He⁺ in a spherical cavity with a Neumann wall: Temple and Lehmann bounds

In atomic units, H = −½∇² − 2/r acts in the 3D continuum region r < 8, with ∂ψ/∂r = 0 at r = 8. Enclose E, the lowest level with ℓ = 3. Levels are counted within that sector.

Bounds, including intermediate ones, are rounded outwards (lower ones down, upper ones up). Gaps and percentages come from the printed numbers.

If E < ρ ≤ E₂, the second level, then (H − E)(H − ρ) ≥ 0. That gives Temple's E ≥ ⟨H⟩ − variance/(ρ − ⟨H⟩) whenever ⟨H⟩ < ρ. A polynomial with one node whose local energy Hψ/ψ is proved to exceed 0.133 shows that E₂ does too. Rounding down, take ρ = 0.13.

Put r = 8x and write the radial function as r³ f(x). On 0 < x < 1,
  Hf = [−x f″ − 8f′ − 32f]/(128x).
The measure is x⁸ dx, and f needs f′(1) = −3f(1). The first three basis functions are
  f₁ = 4 − 3x,  Hf₁ = −(13/16)/x + 3/4
  f₂ = 5x − 4x²,  Hf₂ = −(5/16)/x − 11/16 + x
  f₃ = 6x² − 5x³,  Hf₃ = −27/32 − (21/64)x + (5/4)x²
i, j | ⟨fᵢ, fⱼ⟩ | ⟨fᵢ, Hfⱼ⟩ | ⟨Hfᵢ, Hfⱼ⟩
1, 1 | 97/495 | −13/480 | 1/224
1, 2 | 2/11 | −191/7920 | 2729/645120
2, 2 | 73/429 | −67/3168 | 4901/1182720
1, 3 | 145/858 | −19/880 | 2743/675840
2, 3 | 29/182 | −511/27456 | 2797/675840
3, 3 | 41/273 | −79/4928 | 12687/2928640

Alone, f₁ has ⟨H⟩ = −429/3104 ≈ −0.13821 and variance 0.003680. Subtracting 0.003680/0.2682 ≈ 0.01372 gives E ≥ −0.1520.
The 2×2 secular equation 936960ε² − 54080ε − 28717 = 0 has roots −0.14857 and 0.20630 (rounded up), so E ≤ −0.14857. Lehmann's vector, which maximizes the Temple bound, is near
  f = 2f₁ − f₂ = 8 − 11x + 4x²,
  Hf = −(21/16)/x + 35/16 − x,
with ⟨H⟩ = −6799/46688 ≈ −0.14563 and variance 0.001199. Subtracting 0.001199/0.2756 ≈ 0.00435 gives E ≥ −0.14998.
The 3×3 secular equation ε³ − 0.792731ε² − 0.0304765ε + 0.0165886 ≈ 0 has roots −0.14981, 0.13756 and 0.80500 (rounded up), so E ≤ −0.14981. Lehmann's vector is near
  f = 7f₁ − 5f₂ + f₃ = 28 − 46x + 26x² − 5x³,
  Hf = −(33/8)/x + 251/32 − (341/64)x + (5/4)x²,
with ⟨H⟩ ≈ −0.146163 and variance 0.0010572. Subtracting 0.0010572/0.27616 ≈ 0.003828 gives E ≥ −0.15000.

More polynomials close the gap, which is given relative to Δ = E₂ − E ≈ 0.283:
functions | Ritz upper | Temple with Ritz's vector | Lehmann lower | gap/Δ | seconds
1 | −0.138 | −0.152 | −0.152 | 0.049 | 0.001
2 | −0.1485 | −0.1523 | −0.1500 | 0.0053 | 0.002
3 | −0.14981 | −0.15039 | −0.14998 | 6.0e-4 | 0.003
4 | −0.149911 | −0.149961 | −0.149946 | 1.2e-4 | 0.004
6 | −0.149916499 | −0.149916597 | −0.149916575 | 2.7e-7 | 0.007
8 | −0.149916503974 | −0.149916504029 | −0.149916504014 | 1.4e-10 | 0.01

At ρ = 0.13, raising the lower bound from −0.14998 to −0.149916504014 closes 37% of the 3-function gap.

The sector's lowest level of H + g/r is concave in g, with slope ⟨1/r⟩. Local-energy bounds put it above −0.13382 at g = 0.1, above −0.16614 at g = −0.1 and below −0.14991 at g = 0. The two chords give 0.1609 ≤ ⟨1/r⟩ ≤ 0.1623.